A particle in a convex triangle

The vertices are A(0, 0), B(5, 2) and C(0, 4). Bound the lowest eigenvalue λ of the continuum −∇² with hard walls.

Bounds are rounded outwards (lower ones down, upper ones up), and mean energies are rounded up. Gaps come from the printed bounds.

Each side has a linear function d that vanishes on it, and a point's distance from it is d/|∇d|.

side | function | length | value at (3/2, 2) | length/distance
AB | d₁ = 5y − 2x | √29 | 7 | 29/7
BC | d₂ = 20 − 2x − 5y | √29 | 7 | 29/7
CA | d₃ = x | 4 | 3/2 | 8/3

The area is S = 10, the perimeter P = 14.770, and the last column adds up to Q = 10.952. As d₁ + d₂ + 4d₃ = 20, the inradius is R ≤ 20/(√29 + √29 + 4) ≤ 1.355. With j = 2.4048255… the first zero of J₀, the classical inequalities for convex regions give:

name | inequality | bound
Hersch | λ ≥ (π/2R)² | 1.343
Makai | λ ≥ (πP/4S)² | 1.345
Faber–Krahn | λ ≥ πj²/S | 1.816
Pólya–Szegő | λ ≤ j²Q/2S | 3.167
Pólya | λ ≤ (πP/2S)² | 5.383

Next, |∇ψ|² = (1/2)(∂xψ − ∂yψ)² + (1/2)(∂xψ + ∂yψ)². The longest chords in these directions are (20/7)×(1, −1) (between C and (20/7, 8/7)) and (20/7)×(1, 1) (between A and (20/7, 20/7)). On a chord t×v, the squared derivative along v costs at least π²/t², so λ ≥ π²(49/800 + 49/800) ≥ 1.209.

Barta's bound is the infimum of −∇²φ/φ for a positive φ. With φ = d₁ d₂ d₃ that ratio is

42/(d₁d₂) + 4/(d₁d₃) + 4/(d₂d₃).

Exact Bernstein coefficients on 18 triangles show it to be at least 1.59. At (1.3, 2), where d = (7.4, 7.4, 1.3), it is 1.599. This bound is below Faber–Krahn's.

Crouzeix–Raviart elements prove λ₂ ≥ 4.90, so Temple's bound is mean − variance/(4.90 − mean). The trial states are d₁d₂d₃ times a polynomial. The mean energy and variance below belong to the polynomial that is best for Temple, and Rayleigh's upper bound has its own.

degree | terms | mean | variance | Temple | Rayleigh | gap/Rayleigh | time
0 | 1 | 2.591 | 3.466 | 1.089 | 2.591 | 58% | 5 ms
1 | 3 | 2.491 | 2.183 | 1.584 | 2.489 | 36% | 6 ms
2 | 6 | 2.398 | 0.173 | 2.328 | 2.369 | 1.7% | 8 ms
4 | 15 | 2.36281 | 0.015575 | 2.35667 | 2.35751 | 0.036% | 10 ms
6 | 28 | 2.357433 | 0.000214 | 2.357348 | 2.357386 | 0.0016% | 20 ms
8 | 45 | 2.35738472 | 1.82×10⁻⁵ | 2.3573775 | 2.3573846 | 0.00030% | 40 ms

Lehmann–Goerisch with 286 quintic finite-element functions gives 2.35738442 ≤ λ ≤ 2.35738463. Rayleigh's 2.3573846 remains the best upper bound.